Choosing operators to bound an electron attachment energy: 7 electrons in 6 orbitals of nitrogen difluoride with its F1–N–F3 angle at 85°

Nitrogen difluoride (F₂N, SMILES F[N]F, with its heavy atoms numbered from the left), with its F1–N–F3 angle set to 85°. It lies in the yz plane. Bond lengths in Å: F1–N, N–F3 1.33. We keep 7 electrons in 6 localized ROHF/6-31G* orbitals of the doublet, and freeze the other 18. Filled in the mean field: 1 = σ(F1–N), 2 = σ(N–F3), 3 = p(F3). Half filled: 4 = px(N). Empty: 5 = σ*(F1–N), 6 = σ*(N–F3).

Let a_p and b_p remove an up and a down electron from orbital p, and E_pq = a_p†a_q + b_p†b_q. Then H = Σ h_pq E_pq + ½ Σ (pq|rs) (E_pq E_rs − δ_qr E_ps) is defined by these rounded integrals, with h_pq = h_qp and (pq|rs) = (qp|rs) = (rs|pq). Any others are set to zero. That can drop small repulsion integrals, apart from their mean field, which we add to h. With that and the rounding, this H is only a model of the active space. Energies are in millihartree.
h11 = −4125, h22 = −4840, h33 = −4086, h44 = −3396, h55 = −3111, h66 = −3603, h12 = −204, h13 = 115, h15 = 220, h16 = −111, h23 = 88, h25 = 62, h26 = 225, h35 = 44, h56 = 85
(11|11) = 894, (11|22) = 445, (11|33) = 342, (11|44) = 530, (11|55) = 747, (11|66) = 479, (22|22) = 894, (22|33) = 725, (22|44) = 530, (22|55) = 479, (22|66) = 747, (33|33) = 918, (33|44) = 380, (33|55) = 349, (33|66) = 603, (44|44) = 690, (44|55) = 589, (44|66) = 589, (55|55) = 725, (55|66) = 537, (66|66) = 725
(12|12) = 10, (14|14) = 18, (15|15) = 212, (16|16) = 15, (23|23) = 53, (24|24) = 18, (25|25) = 15, (26|26) = 212, (35|35) = 10, (36|36) = 27, (45|45) = 34, (46|46) = 34, (56|56) = 30
(11|12) = 17, (11|13) = 8, (11|15) = 100, (11|23) = −29, (11|25) = −33, (11|26) = 84, (11|35) = 32, (11|56) = −30, (22|12) = 17, (22|13) = −12, (22|15) = −84, (22|16) = 33, (22|23) = −10, (22|26) = −100, (22|35) = −22, (22|56) = −30, (33|15) = −27, (33|16) = 25, (33|26) = −212, (33|35) = −62, (33|56) = −26, (44|12) = 14, (44|13) = −10, (44|15) = −119, (44|16) = 8, (44|25) = −8, (44|26) = 119, (44|35) = 15, (55|12) = 13, (55|23) = −18, (55|25) = −21, (55|26) = 112, (55|35) = 28, (55|56) = −12, (66|12) = 13, (66|13) = −10, (66|15) = −112, (66|16) = 21, (66|35) = −10, (66|56) = −12
(12|15) = −12, (12|16) = 10, (12|23) = −8, (12|25) = −10, (12|26) = 12, (12|56) = −13, (13|15) = 17, (14|45) = −21, (15|16) = −13, (15|26) = −49, (15|56) = −11, (16|25) = −12, (16|56) = −18, (23|36) = −32, (23|56) = 13, (24|46) = 21, (25|26) = −13, (25|56) = 18, (26|35) = 33, (26|56) = 11, (45|46) = −8

Let E₁ be the lowest energy of this finite-basis H for 7 electrons with total spin 1/2 (sector 1), and E₂ that for 8 electrons with total spin 0 (sector 2), in the same orbitals. To bound E₂ − E₁ we need both energies from both sides. ⟨H⟩ is linear in the moments γ_pq = ⟨E_pq⟩ and Γ(pq|rs) = ⟨E_pq E_rs⟩ − δ_qr γ_ps, the spin-free one- and two-electron reduced density matrices (RDMs). As H is real, we can take the state to be real, with γ_pq = γ_qp and Γ(pq|rs) = Γ(rs|pq) = Γ(qp|sr). Minimizing ⟨H⟩ over all values of the moments that meet a chosen set of necessary conditions is a semidefinite program, and gives a lower bound (the variational 2-RDM method, or bootstrap).

Our operators are the excitations E_pq, the triplet excitations M_pq = √6 b_p†a_q, the singlet pairs S_pq = b_q a_p + b_p a_q, the triplet pairs T_pq = √6 a_q a_p, the hole pairs S† and T†, and c_p = √2 a_p and c†. The square roots only clear fractions. Averaging a state over all directions of its spin leaves γ and Γ unchanged, so we always do so, for trial states too. Then γ and Γ determine the averages of our operators' products. Normal ordering gives
⟨E_pq†E_rs⟩ = δ_pr γ_qs + Γ(qp|rs)
⟨M_pq†M_rs⟩ = 3δ_pr γ_qs − Γ(qp|rs) − 2Γ(qs|rp)
⟨S_pq†S_rs⟩ = Γ(pr|qs) + Γ(ps|qr)
For holes, add 2δ_pq w_rs + 2δ_rs w_pq − δ_ps w_rq − δ_rq w_ps to each Γ(pq|rs), where w = δ − γ.

The N-representability conditions that we impose are:
- Sum rules, two for the number of electrons and one for the total spin: in sector 1, Σ γ_pp = 7, Σ_r Γ(pq|rr) = 6γ_pq and Σ Γ(pq|qp) = −12, and in sector 2, Σ γ_pp = 8, Σ_r Γ(pq|rr) = 7γ_pq and Σ_r Γ(pr|rq) = −2γ_pq.
- Box bounds: 0 ≤ γ_pp ≤ 2, 0 ≤ Γ(pp|qq) ≤ 4, and any other γ is within ±1 and Γ within ±2.
- ⟨A†A⟩ ≥ 0 for each single operator A above.
- The square O†O has ⟨O†O⟩ ≥ 0 for every real combination O of the operators in a chosen basis, so that their moment matrix ⟨A†B⟩ is positive semidefinite. It has a block for each type of operator, and the constant 1 counts as type E. Complete blocks give the P (S, T), Q (S†, T†) and G (E, M) conditions.

This H is small enough to diagonalize, so we do that first. To make a trial state for each sector, we take the main kets of its exact lowest state, and optimize and round their amplitudes. Each trial state, which we don't normalize, gives an upper bound. In its kets, pq creates the singlet pair a_p†b_q† + a_q†b_p†, pp creates a_p†b_p†, and a lone p creates a_p†.
ψ₁ = 200|11 22 33 4⟩ − 20|11 33 66 4⟩ − 20|22 33 55 4⟩ − 5|11 24 33 6⟩ + 5|14 22 33 5⟩ − 3|11 22 66 4⟩ − 3|11 26 35 4⟩ − 2|12 33 55 4⟩ − 2|12 33 56 4⟩ − 2|12 33 66 4⟩ + 2|15 26 33 4⟩ + 2|33 55 66 4⟩ + |11 35 66 4⟩ + |13 22 55 4⟩
Its energy is U₁ ≈ −18075.380, and its correlation energy, counted from its first ket, is 49. The orbitals hold 1.98, 1.98, 2.00, 1.00, 0.02 and 0.02 electrons.

ψ₂ = 500|11 22 33 44⟩ − 42|22 33 44 55⟩ − 41|11 33 44 66⟩ − 33|11 26 33 44⟩ + 33|15 22 33 44⟩ − 21|11 22 33 55⟩ − 21|11 22 33 66⟩ − 6|11 26 35 44⟩ − 5|11 22 44 66⟩ − 5|15 33 44 66⟩ + 5|26 33 44 55⟩ + 3|11 35 44 66⟩ − 3|12 33 44 56⟩ + 3|15 26 33 44⟩ + 3|33 44 55 66⟩ − 2|11 33 44 55⟩ + 2|11 33 44 56⟩ + 2|11 33 55 66⟩ − 2|12 33 44 55⟩ − 2|12 33 44 66⟩ + 2|13 22 44 55⟩ + 2|22 33 44 56⟩ − 2|22 33 44 66⟩ + 2|22 33 55 66⟩
Its energy is U₂ ≈ −17958.444, and its correlation energy, counted from the determinant of its most occupied natural orbitals, is 42. The orbitals hold 1.98, 1.98, 2.00, 1.99, 0.03 and 0.03 electrons, each rounded separately. We also solve each sector with complete blocks beforehand, and use those bounds and the exact energies to decide when to stop.

Each sector's gap is its U minus its lower bound, a gain is a rise of that bound, and the window on E₂ − E₁ is the sum of the two gaps. We use one basis for both sectors. We start from 15 operators, and add 43 by a quick search in sector 1 that, after each solve, takes the candidate with the highest estimated gain per operator. That gives this basis:
Complete blocks: T†
Block E: 1, E11, E15, E26, E33, E44, E51, E53, E55, E62, E65
Block M: all but M13, M14, M24, M34, M36, M41, M42, M43, M45, M46, M53, M54, M61, M63 and M64
Block S: S11, S15, S22, S26, S33, S44, S55, S56, S66
Block S†: S23†, S36†
The bounds are then −18118.3 and −18013.1.

At each step we look for single operators or groups of up to three that would rule out either sector's minimizer, and shortlist them by cheap estimates that use the trial states. We try each candidate by solving both sectors again, and keep the one that narrows the window most per operator. Those that we show or work through are picked afterwards: the winner, the best for each sector alone, and a sample that favours the better ones. We give each with the lowest eigenvalue that its block would have at each sector's minimizer. It can gain only where that is negative. Choices are made before rounding, and ties or very near ties are broken arbitrarily. Gains, losses and computed bounds follow from the rounded gaps, so a very small gain or loss shows as zero. Moments, matrix entries, weights and other diagnostics are each rounded from unrounded values, so they can disagree in the last digits, or show as zero when small. Numbers are computed in floating point unless they are called proved. Proved bounds are rounded outwards, and their differences come from the printed numbers. By the minimizer we mean the optimal moments, taken near their analytic centre if they aren't unique.

The dual solution is a certificate: it writes ⟨H⟩ as the bound plus nonnegative terms, such as weighted squares. A term's slack is its value in ψ, so the slacks add up to the gap and show where the bound, or ψ, falls short. In a tight certificate, an operator's square can therefore have a large weight only if the operator nearly annihilates ψ. A certificate's split into squares isn't unique, so squares that we quote in different places can come from different splits.

Step 1. The gaps are 42.9 and 54.7. We try 27 candidates, and show 6.
The minimizer in sector 2 has Γ(23|63) = 0.20 (0.00 in ψ₂; coefficient −64 in ⟨H⟩, counting every term with this moment), γ33 = 1.99, γ66 = 0.07, Γ(22|33) = 3.91, Γ(23|32) = −1.96, Γ(33|66) = 0.12 and Γ(36|63) = −0.06. For O = M36 + 0.9 M23,
⟨O†O⟩ = [3γ66 − 2Γ(33|66) − Γ(36|63)] + 0.81[3γ33 − 2Γ(22|33) − Γ(23|32)] − 5.4Γ(23|63) = 0.03 + 0.09 − 1.08 = −0.96, against 0.06 in ψ₂.
add | eigenvalue in sector 1 | in sector 2 | gain in sector 1 | in sector 2
E12 | −0.022 | −0.0053 | 2.0 | 0.5
E21 | −0.042 | −0.0083 | 3.2 | 0.4
E32 | −0.055 | −0.013 | 2.8 | 0.7
M36 | −0.70 | −0.56 | 11.6 | 8.7
S13† | −0.037 | −0.0025 | 1.4 | 0.1
S22†, S44† | −0.38 | −2.4 | 2.7 | 7.8
We keep M36, which moves an electron from σ*(N–F3) to p(F3) and flips its spin. Since M36 puts an electron into the nearly full p(F3), it nearly annihilates ψ₁, and its square averages to only 0.0028 there. The new certificate in sector 1 has M36 in the square of M36 − 0.29 M26 + 0.28 M23 − 0.24 M32 + …, with weight 38, and its cross terms with M36 supply all of the coefficient −64 of Γ(23|63) in ⟨H⟩.

Step 2. The gaps are 31.3 and 46.0. We try 26 candidates, and show 9.
Sector 1. Slack in each block or other part of the certificate, leaving out any that rounds to zero: single operators 1.1, E 4.3, M 14.6, S 9.1, S† 0.1, T† 2.1.
Sector 1. Terms with most slack, taking at most one from each block: the square of M15 − 0.99 M26 + 0.43 M11 + 0.42 M65 + … with weight 36 has 6; the square of S66 + 0.78 S56 − 0.75 S44 + 0.27 S33 + … with weight 12 has 5.
The minimizer in sector 1 has Γ(26|53) = −0.034 (0.01 in ψ₁; coefficient 66 in ⟨H⟩), Γ(26|35) = −0.15 (−0.06 in ψ₁; coefficient 66 in ⟨H⟩), γ22 = 1.95, γ55 = 0.057, γ66 = 0.075, Γ(26|26) = −0.24, Γ(26|62) = −0.024 and Γ(35|53) = −0.033. For O = E35 + 0.9 E26 + 0.2 E62,
⟨O†O⟩ = [γ55 + Γ(35|53)] + 0.81[γ66 + Γ(26|62)] + 0.04[γ22 + Γ(26|62)] + 1.8Γ(26|53) + 0.4Γ(26|35) + 0.36Γ(26|26) = 0.024 + 0.041 + 0.077 − 0.061 − 0.060 − 0.086 = −0.065, against 0.016 in ψ₁.
add | eigenvalue 1 | eigenvalue 2 | gain 1 | gain 2
E13, E31 | −1.5 | −0.026 | 3.2 | 0.4
E22 | −0.015 | −0.0081 | 2.0 | 0.6
E35 | −0.091 | −0.031 | 5.5 | 2.5
E61 | −0.013 | −0.0031 | 1.5 | 0.6
M24, M42 | −0.082 | −3.8 | 0.7 | 7.2
S12 | −0.049 | −0.010 | 0.9 | 0.3
S24, S46 | −0.037 | 0 | 0.7 | 0.0
S11†, S22†, S44† | −0.39 | −3.6 | 2.3 | 18.9
S25† | −0.0043 | −0.0049 | 0.2 | 0.2
We keep E35, which moves an electron from σ*(F1–N) to p(F3). Since E35 puts an electron into the nearly full p(F3), it nearly annihilates ψ₁, and its square averages to only 0.0019 there. The new certificate in sector 1 has E35 in the square of E11 + 0.93 E26 + 0.81 E35 − 0.47 E33 − 1.7 + …, with weight 58, and its cross terms with E35 supply −44 of the coefficient −124 of Γ(33|35) in ⟨H⟩.

Step 3. The gaps are 25.81 and 43.5. We try 26 candidates, and show 9.
The minimizer in sector 2 has Γ(14|14) = −1.35 (0.01 in ψ₂; coefficient 18 in ⟨H⟩) and Γ(24|24) = −1.26 (0.01 in ψ₂; coefficient 18 in ⟨H⟩). For A = S44†, B = S11† and C = S22†,
⟨A†A⟩ = 4 − 4γ44 + 2Γ(44|44) = 0
⟨A†B⟩ = 2Γ(14|14) = −2.71, ⟨B†B⟩ = 4 − 4γ11 + 2Γ(11|11) = 0.01
⟨A†C⟩ = 2Γ(24|24) = −2.51, ⟨B†C⟩ = 2Γ(12|12) = −0.02, ⟨C†C⟩ = 4 − 4γ22 + 2Γ(22|22) = 0
So O = A + 0.7B + 0.7C has ⟨O†O⟩ = −7.3, against 0.08 in ψ₂.
add | eigenvalue 1 | eigenvalue 2 | gain 1 | gain 2
E12 | −0.021 | −0.0030 | 1.88 | 0.2
E21 | −0.026 | −0.0029 | 2.13 | 0.1
E22 | −0.017 | −0.0057 | 2.09 | 0.5
E31 | −0.015 | −0.0055 | 0.72 | 0.3
M13 | −4.3 | −2.8 | 2.66 | 0.4
M14, M41 | −0.058 | −4.0 | 0.22 | 7.8
M61 | −0.093 | −0.050 | 1.60 | 1.0
M63 | −0.12 | −0.081 | 4.04 | 3.2
S11†, S22†, S44† | −0.41 | −3.7 | 2.35 | 21.0
We keep S11†, S22† and S44†.

Step 4. The gaps are 23.46 and 22.48. We try 26 candidates, and show 8.
Sector 2. Slack by part: single operators 0.1, E 4.6, M 4.1, S 10.1, S† 2.6, T† 1.0.
Sector 2. Terms with most slack: the square of S26 − 0.89 S15 + 0.73 S55 − 0.34 S56 + … with weight 39 has 7; the square of E15 + 0.83 E11 + 0.51 E55 − 1.93 + … with weight 245 has 2.3; the square of S22† + 0.11 S36† + 0.11 S44† + 0.1 S11† + … with weight 74 has 2.3.
Sector 2. The off-diagonal moments that lower the minimizer's energy most, relative to ψ₂, are Γ(26|33) = −0.207 (−0.233 in ψ₂; coefficient −424 in ⟨H⟩), Γ(26|26) = −0.21 (−0.16 in ψ₂; coefficient 212 in ⟨H⟩), Γ(36|36) = −0.27 (−0.02 in ψ₂; coefficient 27 in ⟨H⟩) and Γ(26|62) = −0.024 (0.006 in ψ₂; coefficient 212 in ⟨H⟩).
The minimizer in sector 2 has Γ(33|66) = 0.128 (0.05 in ψ₂), Γ(36|36) = −0.27 (−0.02 in ψ₂; coefficient 27 in ⟨H⟩), γ33 = 1.99, γ66 = 0.068 and Γ(36|63) = −0.06. For O = M36 − 0.1 M63,
⟨O†O⟩ = [3γ66 − 2Γ(33|66) − Γ(36|63)] + 0.01[3γ33 − 2Γ(33|66) − Γ(36|63)] + 0.6Γ(36|36) = 0.008 + 0.058 − 0.162 = −0.096, against 0.049 in ψ₂.
add | eigenvalue 1 | eigenvalue 2 | gain 1 | gain 2
E12 | −0.021 | −0.0043 | 1.84 | 0.13
E16 | −0.027 | −0.013 | 0.51 | 0.83
E61 | −0.016 | −0.0060 | 1.56 | 0.83
M24, M34 | −0.091 | −0.020 | 0.42 | 0.11
M63 | −0.12 | −0.14 | 4.24 | 4.79
S12 | −0.053 | −0.013 | 0.93 | 0.29
S55† | −0.043 | −0.055 | 0.83 | 2.56
S66† | −0.090 | −0.081 | 2.85 | 4.38
We keep M63, which moves an electron from p(F3) to σ*(N–F3) and flips its spin. The new certificate in sector 2 has M63 in the square of M36 − 0.29 M32 − 0.17 M66 − 0.06 M63 + …, with weight 73, and its cross terms with M63 supply all of the coefficient 27 of Γ(36|36) in ⟨H⟩.

Step 5. The gaps are 19.22 and 17.69. We try 24 candidates, and show 7.
The minimizer in sector 2 has Γ(14|54) = 0.10 (0.01 in ψ₂; coefficient −42 in ⟨H⟩) and Γ(44|44) = 1.93 (1.99 in ψ₂). For A = S15† and B = S44†,
⟨A†A⟩ = 2 − γ11 − γ55 + Γ(11|55) + Γ(15|51) = 0.02
⟨A†B⟩ = 2Γ(14|54) = 0.20, ⟨B†B⟩ = 4 − 4γ44 + 2Γ(44|44) = 0
So O = A − B has ⟨O†O⟩ = −0.38, against 0.010 in ψ₂.
add | eigenvalue 1 | eigenvalue 2 | gain 1 | gain 2
E12 | −0.017 | −0.0019 | 1.67 | 0.10
E13, E31 | −1.7 | −0.53 | 1.81 | 0.38
E22 | −0.010 | −0.0062 | 1.08 | 0.47
E32 | −0.034 | −0.0091 | 1.07 | 0.33
M13 | −5.2 | −1.6 | 2.07 | 0.14
S15† | −0.019 | −0.20 | 0.53 | 2.69
S66† | −0.064 | −0.066 | 1.26 | 3.29
We keep S66†, which puts a singlet pair into σ*(N–F3). To see why S22† and S66† go together, note that S22†|11 33 44 66⟩ = S66†|11 22 33 44⟩. These kets have amplitudes −41 and 500 in ψ₂, so they cancel in S22† + 0.082 S66†. Its square averages to 0.00063 in ψ₂, against 0.027 for S22† alone. The new certificate in sector 2 has S66† in the square of S22† − 0.15 S36† + 0.15 S23† + 0.1 S66† + …, with weight 124, and its cross terms with S66† supply 50 of the coefficient 212 of Γ(26|26) in ⟨H⟩.

Step 6. The gaps are 17.96 and 14.40. We try 25 candidates, and show 9.
Sector 1. Slack by part: single operators 0.9, E 3.0, M 11.1, S 1.1, S† 0.3, T† 1.6.
Sector 1. Terms with most slack: the square of M26 − 0.93 M15 − 0.25 M56 − 0.25 M66 + … with weight 57 has 4.4; the square of E11 + 0.92 E26 + 0.86 E55 − 2.13 + … with weight 137 has 1.5.
Sector 2. Terms with most slack: the square of S15 − 0.97 S26 − 0.81 S55 − 0.62 S66 + … with weight 55 has 4.3; the square of E15 + 0.87 E11 + 0.59 E55 − 2.12 + … with weight 274 has 2.3; the square of M15 + 0.75 M56 + 0.67 M25 − 0.54 M55 + … with weight 27 has 1.5.
The minimizer in sector 2 has Γ(34|34) = 0.95 (0.00 in ψ₂; coefficient 0 in ⟨H⟩), γ33 = 1.99, γ44 = 1.98, Γ(33|44) = 3.94 and Γ(34|43) = −1.96. For O = M34 + M43,
⟨O†O⟩ = [3γ44 − 2Γ(33|44) − Γ(34|43)] + [3γ33 − 2Γ(33|44) − Γ(34|43)] − 6Γ(34|34) = 0.02 + 0.05 − 5.70 = −5.63, against 0.02 in ψ₂.
add | eigenvalue 1 | eigenvalue 2 | gain 1 | gain 2
E12 | −0.015 | −0.0027 | 1.40 | 0.11
E13 | −0.0077 | −0.085 | 0.50 | 0.31
E16 | −0.018 | −0.0072 | 0.65 | 0.55
E23 | −0.028 | −0.0056 | 1.10 | 0.20
M24, M34 | −0.076 | −0.0092 | 0.35 | 0.05
M34, M43 | 0 | −2.8 | 0.00 | 0.40
S24, S46 | −0.023 | 0 | 0.52 | 0.00
S15† | −0.016 | −0.21 | 0.48 | 2.86
S33† | −3.3 | −2.2 | 2.96 | 1.74
We keep S33†, which puts a singlet pair into p(F3). The new certificate in sector 1 has S33† in the square of S33† + 0.13 S22† + 0.05 S36† + 0.04 S66† + …, with weight 131, and its cross terms with S33† supply 20 of the coefficient 27 of Γ(36|36) in ⟨H⟩.

Step 7. The gaps are 15.00 and 12.66. We try 26 candidates, and show 9.
Sector 2. Off the diagonal, the energy is lowered most by Γ(15|15) = −0.190 (−0.166 in ψ₂; coefficient 212 in ⟨H⟩), Γ(14|54) = 0.11 (0.01 in ψ₂; coefficient −42 in ⟨H⟩), Γ(24|64) = −0.09 (−0.01 in ψ₂; coefficient 42 in ⟨H⟩) and Γ(15|51) = −0.011 (0.005 in ψ₂; coefficient 212 in ⟨H⟩).
The minimizer in sector 1 has Γ(13|53) = −0.068 (0.00 in ψ₁; coefficient 0 in ⟨H⟩), γ33 = 1.99, γ55 = 0.04, Γ(11|33) = 3.92, Γ(13|31) = −1.96, Γ(33|55) = 0.06 and Γ(35|53) = −0.02. For O = M35 − 0.9 M13,
⟨O†O⟩ = [3γ55 − 2Γ(33|55) − Γ(35|53)] + 0.81[3γ33 − 2Γ(11|33) − Γ(13|31)] + 5.4Γ(13|53) = 0.02 + 0.07 − 0.37 = −0.28, against 0.055 in ψ₁.
add | eigenvalue 1 | eigenvalue 2 | gain 1 | gain 2
E16 | −0.016 | −0.0077 | 0.64 | 0.53
E21 | −0.016 | −0.0032 | 1.69 | 0.07
E25 | −0.015 | −0.0084 | 1.21 | 0.66
E31 | −0.010 | −0.0077 | 0.19 | 0.26
E61 | −0.0065 | −0.0026 | 1.07 | 0.31
M13 | −0.19 | −0.15 | 0.45 | 0.19
M24, M46 | 0 | −0.22 | 0.00 | 1.29
S15† | −0.14 | −0.24 | 0.53 | 3.13
S55† | −0.048 | −0.059 | 1.17 | 2.62
We keep S55†, which puts a singlet pair into σ*(F1–N). Note that S11†|22 33 44 55⟩ = S55†|11 22 33 44⟩. These kets have amplitudes −42 and 500 in ψ₂, so they cancel in S11† + 0.084 S55†. Its square averages to 0.00035 in ψ₂, against 0.028 for S11† alone. The new certificate in sector 2 has S55† in the square of S11† + 0.13 S44† + 0.1 S55† + 0.04 S22† + …, with weight 118, and its cross terms with S55† supply 46 of the coefficient 212 of Γ(15|15) in ⟨H⟩.

Step 8. The gaps are 13.83 and 10.04. We try 26 candidates, and show 9.
The minimizer in sector 2 has Γ(14|54) = 0.094 (0.01 in ψ₂; coefficient −42 in ⟨H⟩), γ11 = 1.97, γ44 = 1.982, γ55 = 0.04, Γ(11|55) = 0.03, Γ(15|51) = 0.00 and Γ(44|44) = 1.97. For O = S15† − S44†,
⟨O†O⟩ = [2 − γ11 − γ55 + Γ(11|55) + Γ(15|51)] + [4 − 4γ44 + 2Γ(44|44)] − 4Γ(14|54) = 0.02 + 0.01 − 0.38 = −0.35, against 0.010 in ψ₂.
add | eigenvalue 1 | eigenvalue 2 | gain 1 | gain 2
E13 | −0.041 | −0.0041 | 0.32 | 0.11
E21 | −0.014 | −0.0026 | 1.47 | 0.04
E24, E46 | 0 | −0.083 | 0.00 | 1.69
E31 | −0.0073 | −0.0022 | 0.19 | 0.21
E61 | −0.0066 | −0.0019 | 1.24 | 0.37
M61 | −0.026 | −0.015 | 1.33 | 0.39
S15† | −0.11 | −0.18 | 1.01 | 2.67
S26† | −0.017 | −0.19 | 0.41 | 2.39
S56† | −0.0073 | −0.0076 | 0.25 | 0.48
We keep S15†, which puts a singlet pair into σ(F1–N) and σ*(F1–N). Note that S15†|15 22 33 44⟩ = −S55†|11 22 33 44⟩. These kets have amplitudes 33 and 500 in ψ₂, so they cancel in S15† + 0.066 S55†. Its square averages to 0.0016 in ψ₂, against 0.018 for S15† alone. The new certificate in sector 2 has S15† in the square of S11† + 0.94 S15† + 0.14 S55† − 0.04 S22† + …, with weight 117, and its cross terms with S15† supply all of the coefficient −20 of Γ(12|52) in ⟨H⟩.

Step 9. The gaps are 12.82 and 7.37. We try 26 candidates, and show 11.
Sector 1. Slack by part: single operators 0.3, E 1.8, M 7.9, S 0.5, S† 0.7, T† 1.6.
Sector 1. Terms with most slack: the square of M26 − 0.94 M15 + 0.32 M55 − 0.27 M65 + … with weight 62 has 4.0; the square of T15† + 0.6 T25† − 0.52 T16† + 0.49 T36† + … with weight 37 has 0.9.
Sector 2. Off the diagonal, the energy is lowered most by Γ(24|64) = −0.10 (−0.01 in ψ₂; coefficient 42 in ⟨H⟩), Γ(26|33) = −0.227 (−0.233 in ψ₂; coefficient −424 in ⟨H⟩) and Γ(26|26) = −0.172 (−0.162 in ψ₂; coefficient 212 in ⟨H⟩).
The minimizer in sector 1 has Γ(12|65) = 0.028 (0.013 in ψ₁; coefficient −26 in ⟨H⟩) and Γ(56|65) = −0.012 (0.000 in ψ₁; coefficient 30 in ⟨H⟩). For A = E65, B = E21 and C = E55,
⟨A†A⟩ = γ55 + Γ(56|65) = 0.022
⟨A†B⟩ = Γ(12|65) = 0.0280, ⟨B†B⟩ = γ11 + Γ(12|21) = 0.029
⟨A†C⟩ = Γ(55|56) = −0.002, ⟨B†C⟩ = Γ(12|55) = 0.016, ⟨C†C⟩ = γ55 + Γ(55|55) = 0.06
So O = A − 0.9B + 0.3C has ⟨O†O⟩ = −0.0094, against 0.022 in ψ₁.
add | eigenvalue 1 | eigenvalue 2 | gain 1 | gain 2
E21 | −0.011 | −0.0051 | 1.16 | 0.11
E21, E32, E56 | −0.015 | −0.0078 | 1.88 | 0.32
E24, E46 | 0 | −0.078 | 0.00 | 1.90
E56 | −0.0039 | −0.00048 | 0.23 | 0.08
E61 | −0.0054 | −0.0014 | 0.92 | 0.21
E66 | −0.0018 | −0.0010 | 0.36 | 0.12
M53 | −0.0093 | −0.00081 | 0.48 | 0.04
M61 | −0.024 | −0.016 | 1.03 | 0.52
S12† | −0.011 | −0.0086 | 0.39 | 0.19
S13† | −0.0066 | −0.0075 | 0.21 | 0.26
S26† | −0.017 | −0.18 | 0.42 | 2.61
We keep S26†, which puts a singlet pair into σ(N–F3) and σ*(N–F3).

Step 10. The gaps are 12.40 and 4.76. We try 28 candidates, and show 10.
The minimizer in sector 1 has Γ(14|42) = −0.07 (0.00 in ψ₁; coefficient 0 in ⟨H⟩). For A = S14† and B = S24†,
⟨A†A⟩ = 2 − γ11 − γ44 + Γ(11|44) + Γ(14|41) = 0.02
⟨A†B⟩ = −γ12 + Γ(12|44) + Γ(14|42) = −0.084, ⟨B†B⟩ = 2 − γ22 − γ44 + Γ(22|44) + Γ(24|42) = 0.04
So O = A + 0.9B has ⟨O†O⟩ = −0.10, against 0.021 in ψ₁.
add | eigenvalue 1 | eigenvalue 2 | gain 1 | gain 2
E16 | −0.0090 | −0.0024 | 0.39 | 0.17
E21 | −0.011 | −0.0052 | 1.06 | 0.12
E52 | −0.0012 | −0.00061 | 0.27 | 0.16
E56 | −0.0046 | −0.0011 | 0.29 | 0.16
M61 | −0.024 | −0.015 | 1.01 | 0.60
S12, S16, S25 | −0.012 | −0.0033 | 0.58 | 0.09
S45, S46 | −0.072 | 0 | 0.47 | 0.00
S12† | −0.014 | −0.0093 | 0.74 | 0.35
S13† | −0.0092 | −0.0054 | 0.33 | 0.28
S14†, S24† | −0.054 | 0 | 0.29 | 0.00
We keep M61, which moves an electron from σ(F1–N) to σ*(N–F3) and flips its spin.

Step 11. The gaps are 11.39 and 4.16. We try 25 candidates, and show 10.
Sector 2. Terms with most slack: the square of M66 + 0.92 M55 − 0.58 M56 + 0.56 M26 + … with weight 25 has 1.3; the square of E26 + 0.26 E55 + 0.25 E35 − 0.7 + … with weight 437 has 0.5.
The minimizer in sector 1 has Γ(16|22) = −0.06 (0.00 in ψ₁; coefficient 66 in ⟨H⟩) and Γ(11|25) = 0.04 (0.00 in ψ₁; coefficient −66 in ⟨H⟩). For A = S26†, B = S12† and C = S15†,
⟨A†A⟩ = 2 − γ22 − γ66 + Γ(22|66) + Γ(26|62) = 0.003
⟨A†B⟩ = −γ16 + Γ(12|26) + Γ(16|22) = −0.010, ⟨B†B⟩ = 2 − γ11 − γ22 + Γ(11|22) + Γ(12|21) = 0.011
⟨A†C⟩ = Γ(12|56) + Γ(16|52) = 0.001, ⟨B†C⟩ = −γ25 + Γ(11|25) + Γ(12|51) = 0.008, ⟨C†C⟩ = 2 − γ11 − γ55 + Γ(11|55) + Γ(15|51) = 0.001
So O = A + 0.9B − 0.9C has ⟨O†O⟩ = −0.020, against 0.0069 in ψ₁.
add | eigenvalue 1 | eigenvalue 2 | gain 1 | gain 2
E12, E21, E56 | −0.011 | −0.0070 | 2.16 | 0.45
E16 | −0.0095 | −0.0029 | 0.56 | 0.22
E16, E25, E32 | −0.018 | −0.0050 | 1.69 | 0.69
E21 | −0.0068 | −0.0038 | 0.71 | 0.09
E66 | −0.0029 | −0.0021 | 0.37 | 0.29
M13 | −0.022 | −0.0072 | 0.15 | 0.02
S45, S46 | −0.086 | 0 | 0.61 | 0.00
S12† | −0.010 | −0.0074 | 0.68 | 0.32
S13† | −0.0080 | −0.0043 | 0.27 | 0.25
S56† | −0.0038 | −0.0043 | 0.24 | 0.33
We keep S12†, which puts a singlet pair into σ(F1–N) and σ(N–F3). The new certificate in sector 1 has S12† in the square of S15† − 0.83 S26† − 0.72 S12† + 0.31 S23† + …, with weight 57, and its cross terms with S12† supply −68 of the coefficient −222 of γ16 in ⟨H⟩.

Step 12. The gaps are 10.71 and 3.84. We try 26 candidates, and show 9.
Sector 1. Off the diagonal, the energy is lowered most by Γ(33|35) = 0.030 (−0.002 in ψ₁; coefficient −124 in ⟨H⟩), Γ(15|15) = −0.215 (−0.197 in ψ₁; coefficient 212 in ⟨H⟩), Γ(24|46) = −0.13 (−0.05 in ψ₁; coefficient 42 in ⟨H⟩) and γ12 = 0.012 (0.004 in ψ₁; coefficient −408 in ⟨H⟩).
Sector 2. Slack by part: E 0.64, M 2.06, S 0.23, S† 0.30, T† 0.61.
Sector 2. Off the diagonal, the energy is lowered most by Γ(26|26) = −0.172 (−0.162 in ψ₂; coefficient 212 in ⟨H⟩), γ12 = 0.0042 (0.0011 in ψ₂; coefficient −408 in ⟨H⟩), Γ(15|26) = 0.052 (0.040 in ψ₂; coefficient −98 in ⟨H⟩) and Γ(16|25) = 0.04 (0.00 in ψ₂; coefficient −24 in ⟨H⟩).
The minimizer in sector 1 has γ25 = 0.0109 (0.000 in ψ₁; coefficient 124 in ⟨H⟩), γ44 = 1.0009, γ55 = 0.0315, Γ(25|44) = 0.0026, Γ(25|52) = −0.0242 and Γ(44|44) = 0.0036. For O = E44 + 0.9 E25 − 1,
⟨O†O⟩ = [γ44 + Γ(44|44)] + 0.81[γ55 + Γ(25|52)] + 1 + 1.8Γ(25|44) − 2γ44 − 1.8γ25 = 1.0045 + 0.0059 + 1.0000 + 0.0047 − 2.0018 − 0.0196 = −0.0063, against 0.00071 in ψ₁.
add | eigenvalue 1 | eigenvalue 2 | gain 1 | gain 2
E12 | −0.0025 | −0.00028 | 0.39 | 0.04
E12, E21, E56 | −0.010 | −0.0066 | 1.64 | 0.31
E25 | −0.0083 | −0.0034 | 0.53 | 0.18
E32 | −0.0088 | −0.00015 | 0.22 | 0.00
E56 | −0.0049 | −0.00071 | 0.41 | 0.09
E61 | −0.00082 | −0.00021 | 0.19 | 0.04
M13 | −0.013 | −0.0017 | 0.11 | 0.01
S35† | −0.0046 | −0.0030 | 0.30 | 0.23
S56† | −0.0055 | −0.0087 | 0.24 | 0.46
We keep E25, which moves an electron from σ*(F1–N) to σ(N–F3). The new certificate in sector 1 has E25 in the square of E15 + 0.5 E11 + 0.22 E25 − 2.1 + …, with weight 189.

Step 13. The gaps are 10.18 and 3.66. We try 26 candidates, and show 7.
The minimizer in sector 1 has Γ(12|65) = 0.024 (0.013 in ψ₁; coefficient −26 in ⟨H⟩) and Γ(56|65) = −0.007 (0.000 in ψ₁; coefficient 30 in ⟨H⟩). For A = E21, B = E65, C = E44 and D = E11,
⟨A†A⟩ = γ11 + Γ(12|21) = 0.0252
⟨A†B⟩ = Γ(12|65) = 0.0240, ⟨B†B⟩ = γ55 + Γ(56|65) = 0.0233
⟨A†C⟩ = Γ(12|44) = 0.0069, ⟨B†C⟩ = Γ(44|56) = −0.0028, ⟨C†C⟩ = γ44 + Γ(44|44) = 1.007
⟨A†D⟩ = Γ(11|12) = 0.0042, ⟨B†D⟩ = Γ(11|56) = 0.0061, ⟨C†D⟩ = Γ(11|44) = 1.969, ⟨D†D⟩ = γ11 + Γ(11|11) = 3.936
So O = A − B − 0.4C + 0.2D has ⟨O†O⟩ = −0.0045, against 0.022 in ψ₁.
add | eigenvalue 1 | eigenvalue 2 | gain 1 | gain 2
E16 | −0.0078 | −0.0039 | 0.41 | 0.34
E21 | −0.0050 | −0.0046 | 0.50 | 0.15
E22 | −0.0030 | −0.0023 | 0.35 | 0.35
E31 | −0.0066 | −0.00076 | 0.22 | 0.06
S24, S46 | −0.013 | 0 | 0.18 | 0.00
S13† | −0.0087 | −0.0054 | 0.31 | 0.22
S56† | −0.0057 | −0.0094 | 0.18 | 0.39
We keep E16, which moves an electron from σ*(N–F3) to σ(F1–N).

Step 14. The gaps are 9.77 and 3.32. We try 25 candidates, and show 9.
The minimizer in sector 2 has this moment matrix. For A = E41, B = E14 and C = E45,
⟨A†A⟩ = γ11 + Γ(14|41) = 0.00337
⟨A†B⟩ = Γ(14|14) = 0.00775, ⟨B†B⟩ = γ44 + Γ(14|41) = 0.0203
⟨A†C⟩ = γ15 + Γ(14|45) = −0.0005, ⟨B†C⟩ = Γ(14|54) = 0.0053, ⟨C†C⟩ = γ55 + Γ(45|54) = 0.0071
So O = A − 0.5B + 0.4C has ⟨O†O⟩ = −0.00069, against 0.0039 in ψ₂.
add | eigenvalue 1 | eigenvalue 2 | gain 1 | gain 2
E12, E21, E56 | −0.012 | −0.0092 | 1.18 | 0.46
E14, E41, E45 | −0.0075 | −0.00053 | 0.04 | 0.01
E22 | −0.0031 | −0.0023 | 0.35 | 0.38
E23 | −0.0070 | −0.000021 | 0.36 | 0.01
E32 | −0.013 | −0.00023 | 0.46 | 0.02
E42, E46 | −0.013 | 0 | 0.20 | 0.00
S24, S46 | −0.013 | 0 | 0.17 | 0.00
S45, S46 | −0.063 | 0 | 0.53 | 0.00
S13† | −0.0087 | −0.0036 | 0.32 | 0.14
We keep E22, which counts the electrons in σ(N–F3).

Step 15. The gaps are 9.42 and 2.939. We try 26 candidates, and show 6.
The minimizer in sector 2 has Γ(16|25) = 0.06 (0.00 in ψ₂; coefficient −24 in ⟨H⟩) and Γ(45|46) = 0.05 (0.00 in ψ₂; coefficient −16 in ⟨H⟩). For A = S12†, B = S44† and C = S56†,
⟨A†A⟩ = 2 − γ11 − γ22 + Γ(11|22) + Γ(12|21) = 0.0042
⟨A†B⟩ = 2Γ(14|24) = −0.0028, ⟨B†B⟩ = 4 − 4γ44 + 2Γ(44|44) = 0.016
⟨A†C⟩ = Γ(15|26) + Γ(16|25) = 0.110, ⟨B†C⟩ = 2Γ(45|46) = 0.097, ⟨C†C⟩ = 2 − γ55 − γ66 + Γ(55|66) + Γ(56|65) = 1.95
So O = A + 0.5B − 0.1C has ⟨O†O⟩ = −0.0068, against 0.015 in ψ₂.
add | eigenvalue 1 | eigenvalue 2 | gain 1 | gain 2
E12, E21, E56 | −0.014 | −0.010 | 1.20 | 0.404
E32 | −0.015 | −0.00042 | 0.56 | 0.033
M13 | −0.0091 | −0.019 | 0.11 | 0.027
S24, S45, S46 | −0.058 | 0 | 0.66 | 0.000
S35† | −0.0060 | −0.0029 | 0.42 | 0.246
S56† | −0.0048 | −0.010 | 0.13 | 0.352
We keep S35†, which puts a singlet pair into p(F3) and σ*(F1–N). The new certificate in sector 1 has S35† in the square of S15† + 0.56 S11† + 0.53 S35† − 0.26 S33† + …, with weight 84, and its cross terms with S35† supply −47 of the coefficient −124 of Γ(33|35) in ⟨H⟩.

Step 16. The gaps are 9.00 and 2.693. We try 27 candidates, and show 7.
Sector 2. Slack by part: single operators 0.05, E 0.42, M 1.12, S 0.25, S† 0.36, T† 0.49.
Sector 2. Terms with most slack: the square of M15 − 0.82 M55 − 0.71 M66 − 0.71 M11 + … with weight 40 has 0.5; the square of E26 + 0.45 E15 + 0.34 E55 − 1.24 + … with weight 345 has 0.27; the square of S55 − 0.97 S56 + 0.92 S66 − 0.16 S15 + … with weight 39 has 0.21.
The minimizer in sector 2 has Γ(16|25) = 0.06 (0.00 in ψ₂; coefficient −24 in ⟨H⟩) and Γ(45|46) = 0.05 (0.00 in ψ₂; coefficient −16 in ⟨H⟩). For A = S12†, B = S44† and C = S56†,
⟨A†A⟩ = 2 − γ11 − γ22 + Γ(11|22) + Γ(12|21) = 0.0036
⟨A†B⟩ = 2Γ(14|24) = −0.0027, ⟨B†B⟩ = 4 − 4γ44 + 2Γ(44|44) = 0.015
⟨A†C⟩ = Γ(15|26) + Γ(16|25) = 0.104, ⟨B†C⟩ = 2Γ(45|46) = 0.090, ⟨C†C⟩ = 2 − γ55 − γ66 + Γ(55|66) + Γ(56|65) = 1.95
So O = A + 0.5B − 0.1C has ⟨O†O⟩ = −0.0057, against 0.015 in ψ₂.
add | eigenvalue 1 | eigenvalue 2 | gain 1 | gain 2
E12 | −0.00059 | −0.00054 | 0.10 | 0.043
E13, E36 | −0.018 | −0.011 | 0.33 | 0.070
E32 | −0.011 | −0.000060 | 0.42 | 0.004
E45, E46 | −0.071 | 0 | 0.59 | 0.000
M13 | −0.032 | −0.028 | 0.09 | 0.043
M53 | −0.0058 | −0.00080 | 0.42 | 0.061
S56† | −0.0058 | −0.010 | 0.16 | 0.388
We keep S56†, which puts a singlet pair into σ*(F1–N) and σ*(N–F3).

Step 17. The gaps are 8.84 and 2.305. We try 25 candidates, and show 9.
Sector 1. Terms with most slack: the square of M15 − M26 − 0.29 M55 + 0.25 M65 + … with weight 68 has 3.0; the square of S15† + 0.39 S33† + 0.38 S11† − 0.3 S26† + … with weight 166 has 0.7.
The minimizer in sector 1 has Γ(15|35) = −0.05 (−0.01 in ψ₁; coefficient 0 in ⟨H⟩) and Γ(11|13) = −0.0013 (0.0009 in ψ₁; coefficient 16 in ⟨H⟩). For A = S13†, B = S11† and C = S55†,
⟨A†A⟩ = 2 − γ11 − γ33 + Γ(11|33) + Γ(13|31) = 0.0030
⟨A†B⟩ = −2γ13 + 2Γ(11|13) = 0.0052, ⟨B†B⟩ = 4 − 4γ11 + 2Γ(11|11) = 0.052
⟨A†C⟩ = 2Γ(15|35) = −0.105, ⟨B†C⟩ = 2Γ(15|15) = −0.425, ⟨C†C⟩ = 4 − 4γ55 + 2Γ(55|55) = 3.94
So O = A + 0.6B + 0.1C has ⟨O†O⟩ = −0.0046, against 0.0049 in ψ₁.
add | eigenvalue 1 | eigenvalue 2 | gain 1 | gain 2
E13, E36 | −0.015 | −0.013 | 0.29 | 0.051
E32 | −0.011 | −0.00013 | 0.43 | 0.003
E36 | −0.011 | −0.0021 | 0.16 | 0.030
E56 | −0.0023 | −0.00055 | 0.25 | 0.051
M53 | −0.0054 | −0.00059 | 0.41 | 0.046
S13, S25 | −0.0067 | −0.00077 | 0.19 | 0.015
S35 | −0.00072 | −0.00016 | 0.02 | 0.009
S13† | −0.0095 | −0.0030 | 0.31 | 0.076
S25† | −0.0016 | −0.0014 | 0.03 | 0.104
We keep M53, which moves an electron from p(F3) to σ*(F1–N) and flips its spin.

Step 18. The gaps are 8.43 and 2.259. We try 23 candidates, and show 8.
The minimizer in sector 1 has Γ(12|65) = 0.024 (0.013 in ψ₁; coefficient −26 in ⟨H⟩) and Γ(56|65) = −0.008 (0.000 in ψ₁; coefficient 30 in ⟨H⟩). For A = E21 and B = E65,
⟨A†A⟩ = γ11 + Γ(12|21) = 0.021
⟨A†B⟩ = Γ(12|65) = 0.0241, ⟨B†B⟩ = γ55 + Γ(56|65) = 0.020
So O = A − B has ⟨O†O⟩ = −0.0072, against 0.022 in ψ₁.
add | eigenvalue 1 | eigenvalue 2 | gain 1 | gain 2
E13, E36 | −0.015 | −0.015 | 0.21 | 0.049
E21 | −0.0056 | −0.0016 | 0.41 | 0.022
E36 | −0.010 | −0.0021 | 0.13 | 0.027
E56 | −0.0021 | −0.00060 | 0.24 | 0.051
E61 | −0.0013 | −0.00017 | 0.20 | 0.045
M13 | −0.028 | −0.045 | 0.05 | 0.021
S12, S13, S16 | −0.0045 | −0.0013 | 0.14 | 0.012
S25† | −0.0015 | −0.0013 | 0.04 | 0.090
We keep E21, which moves an electron from σ(F1–N) to σ(N–F3).

Step 19. The gaps are 8.02 and 2.237. We try 23 candidates, and show 7.
The minimizer in sector 1 has Γ(23|44) = −0.008 (0.000 in ψ₁; coefficient 0 in ⟨H⟩) and Γ(44|55) = 0.033 (0.024 in ψ₁). For A = E32, B = E44, C = E55 and D = E11,
⟨A†A⟩ = γ22 + Γ(23|32) = 0.004
⟨A†B⟩ = Γ(23|44) = −0.0081, ⟨B†B⟩ = γ44 + Γ(44|44) = 1.008
⟨A†C⟩ = Γ(23|55) = 0.002, ⟨B†C⟩ = Γ(44|55) = 0.033, ⟨C†C⟩ = γ55 + Γ(55|55) = 0.055
⟨A†D⟩ = Γ(11|23) = 0.008, ⟨B†D⟩ = Γ(11|44) = 1.972, ⟨C†D⟩ = Γ(11|55) = 0.004, ⟨D†D⟩ = γ11 + Γ(11|11) = 3.943
So O = A + 0.9B − 0.5C − 0.44D has ⟨O†O⟩ = −0.016, against 0.0016 in ψ₁.
add | eigenvalue 1 | eigenvalue 2 | gain 1 | gain 2
E32 | −0.010 | −0.0011 | 0.52 | 0.041
E45, E46 | −0.048 | 0 | 0.40 | 0.000
E56 | −0.0032 | −0.0018 | 0.18 | 0.078
M13 | −0.021 | −0.039 | 0.02 | 0.019
S12, S16, S25 | −0.0023 | −0.0012 | 0.08 | 0.018
S45, S46 | −0.041 | 0 | 0.32 | 0.000
S25† | −0.0013 | −0.0011 | 0.03 | 0.090
We keep E32, which moves an electron from σ(N–F3) to p(F3). The new certificate in sector 1 has E32 in the square of E11 + 0.94 E55 − 0.41 E32 + 0.13 E33 − 2.2 + …, with weight 72, and its cross terms with E32 supply 124 of the coefficient 176 of γ23 in ⟨H⟩.

Step 20. The gaps are 7.50 and 2.196. We try 23 candidates, and show 8.
The minimizer in sector 1 has Γ(36|63) = −0.029 (−0.023 in ψ₁; coefficient 27 in ⟨H⟩) and Γ(15|36) = −0.025 (0.000 in ψ₁; coefficient 0 in ⟨H⟩). For A = E36, B = E15 and C = E51,
⟨A†A⟩ = γ66 + Γ(36|63) = 0.0013
⟨A†B⟩ = Γ(15|63) = −0.0014, ⟨B†B⟩ = γ55 + Γ(15|51) = 0.0261
⟨A†C⟩ = Γ(15|36) = −0.025, ⟨B†C⟩ = Γ(15|15) = −0.209, ⟨C†C⟩ = γ11 + Γ(15|51) = 1.97
So O = A + 0.7B + 0.1C has ⟨O†O⟩ = −0.0024, against 0.0045 in ψ₁.
add | eigenvalue 1 | eigenvalue 2 | gain 1 | gain 2
E12 | −0.0017 | −0.00061 | 0.35 | 0.060
E23 | −0.00081 | −0.000031 | 0.03 | 0.009
E36 | −0.0044 | −0.0020 | 0.07 | 0.027
E42, E46 | −0.012 | 0 | 0.17 | 0.000
E45, E46 | −0.042 | 0 | 0.30 | 0.000
E56 | −0.0023 | −0.0016 | 0.12 | 0.080
S12, S13, S16 | −0.0028 | −0.0010 | 0.07 | 0.008
S25† | −0.00074 | −0.0012 | 0.02 | 0.085
We keep E12, which moves an electron from σ(N–F3) to σ(F1–N). The new certificate in sector 1 has E12 in the square of E11 + 0.97 E55 − 0.15 E12 − 2.7 + …, with weight 303.

Step 21. The gaps are 7.15 and 2.136. We try 24 candidates, and show 8.
The minimizer in sector 2 has γ56 = 0.0023 (−0.0011 in ψ₂; coefficient 170 in ⟨H⟩). For A = E45, B = E46 and C = E54,
⟨A†A⟩ = γ55 + Γ(45|54) = 0.00586
⟨A†B⟩ = γ56 + Γ(45|64) = 0.00298, ⟨B†B⟩ = γ66 + Γ(46|64) = 0.0062
⟨A†C⟩ = Γ(45|45) = −0.0914, ⟨B†C⟩ = Γ(45|46) = 0.0092, ⟨C†C⟩ = γ44 + Γ(45|54) = 1.97
So O = A − 0.5B + 0.05C has ⟨O†O⟩ = −0.00025, against 0.0011 in ψ₂.
add | eigenvalue 1 | eigenvalue 2 | gain 1 | gain 2
E13 | −0.00025 | −0.00015 | 0.01 | 0.012
E45, E46 | −0.052 | 0 | 0.38 | 0.000
E45, E46, E54 | −0.052 | −0.00021 | 0.38 | 0.000
E56 | −0.0048 | −0.0047 | 0.21 | 0.140
E61 | −0.00058 | −0.00022 | 0.13 | 0.039
E63 | −0.00071 | −0.000083 | 0.04 | 0.011
S13, S16 | −0.0022 | −0.00074 | 0.03 | 0.005
S35 | −0.00012 | −0.000070 | 0.00 | 0.003
We keep E56, which moves an electron from σ*(N–F3) to σ*(F1–N). The new certificate in sector 1 has E56 in the square of E44 + 0.9 E11 + 0.62 E56 − 3.5 + …, with weight 46.

Step 22. The gaps are 6.94 and 1.996. We try 24 candidates, and show 7.
Sector 1. Slack by part: single operators 0.3, E 1.3, M 3.6, S 0.1, S† 0.9, T† 0.7.
add | eigenvalue 1 | eigenvalue 2 | gain 1 | gain 2
E45, E46 | −0.046 | 0 | 0.37 | 0.000
E52 | −0.00057 | −0.00023 | 0.08 | 0.035
E61 | −0.00072 | −0.00035 | 0.12 | 0.058
S12 | −0.0011 | −0.000010 | 0.01 | 0.000
S35 | −0.00011 | −0.00015 | 0.00 | 0.007
S13† | −0.0028 | −0.0026 | 0.04 | 0.050
S25† | −0.00055 | −0.0010 | 0.00 | 0.082
We keep E45 and E46. The new certificate in sector 1 has E46 in the square of E45 − 0.85 E46, with weight 9.1, and its cross terms with E46 supply −15 of the coefficient −16 of Γ(45|64) in ⟨H⟩.

Step 23. The gaps are 6.57 and 1.996. We try 24 candidates, and show 10.
Sector 1. Terms with most slack: the square of M26 − 0.88 M15 − 0.23 M66 − 0.12 M44 + … with weight 105 has 1.8; the square of S15† + 0.31 S11† − 0.29 S26† + 0.23 S33† + … with weight 215 has 0.6; the square of E26 − 0.77 E11 − 0.68 E55 + 1.95 + … with weight 123 has 0.5.
Sector 1. Off the diagonal, the energy is lowered most by Γ(33|35) = 0.024 (−0.002 in ψ₁; coefficient −124 in ⟨H⟩), Γ(24|46) = −0.13 (−0.05 in ψ₁; coefficient 42 in ⟨H⟩), γ26 = 0.014 (0.021 in ψ₁; coefficient 450 in ⟨H⟩) and Γ(15|22) = −0.029 (−0.043 in ψ₁; coefficient −168 in ⟨H⟩).
add | eigenvalue 1 | eigenvalue 2 | gain 1 | gain 2
E13 | −0.00011 | −0.00016 | 0.01 | 0.010
E13, E36 | −0.028 | −0.0087 | 0.06 | 0.058
E36 | −0.0057 | −0.0024 | 0.03 | 0.037
E42 | −0.010 | 0 | 0.16 | 0.000
E54, E64 | −0.000002 | −0.0025 | 0.00 | 0.063
E61 | −0.00076 | −0.00035 | 0.14 | 0.058
E63 | −0.00074 | −0.00019 | 0.02 | 0.011
S14, S46 | −0.00075 | 0 | 0.01 | 0.000
S24, S46 | −0.012 | 0 | 0.22 | 0.000
S25† | −0.00050 | −0.0010 | 0.00 | 0.082
We keep E61, which moves an electron from σ(F1–N) to σ*(N–F3).

With 26 operators added, the gaps are 6.43 and 1.938. We stop here, because little is left to gain in this way. Complete blocks would leave 5.64 and 1.476.

The sum-of-squares certificate for the conditions that we chose, rounded to rational numbers and verified in exact arithmetic, proves E₁ ≥ −18081.81. These are some of its main squares:
weight | operator | slack
455 | E26 + 0.44 E44 + 0.43 E55 − 1.14 + … | 0.3
296 | E11 + 0.96 E55 + 0.33 E44 − 2.88 + … | 0.4
223 | M15 − 0.1 M51 − 0.08 M55 + 0.06 M35 + … | 0.7
164 | M26 − 0.22 M66 − 0.1 M62 − 0.07 M22 + … | 1.2
The sum E11 + E55 counts the electrons in σ(F1–N) and σ*(F1–N) together, and that number fluctuates much less than its parts: its variance is 0.0014 in ψ₁, against 0.042 for E11 alone.

The sum-of-squares certificate for the conditions that we chose, rounded to rational numbers and verified in exact arithmetic, proves E₂ ≥ −17960.382. These are some of its main squares:
weight | operator | slack
530 | E26 + 0.19 E44 + 0.18 E55 − 0.65 + … | 0.17
354 | E15 − 0.28 E35 + 0.13 E55 − 0.47 + … | 0.09
195 | S15† + 0.48 S35† + 0.47 S11† + 0.11 S55† + … | 0.08
140 | S22† − 0.48 S26† − 0.15 S35† + 0.12 S66† + … | 0.02

With the trial states, we have proved −18081.81 ≤ E₁ ≤ −18075.38 and −17960.39 ≤ E₂ ≤ −17958.44, and so 114.99 ≤ E₂ − E₁ ≤ 123.37. In particular, sector 1 is the lower. This holds for this rounded H, and is not a bound for the real molecule. Our earlier diagonalization gave E₂ − E₁ ≈ 117.54.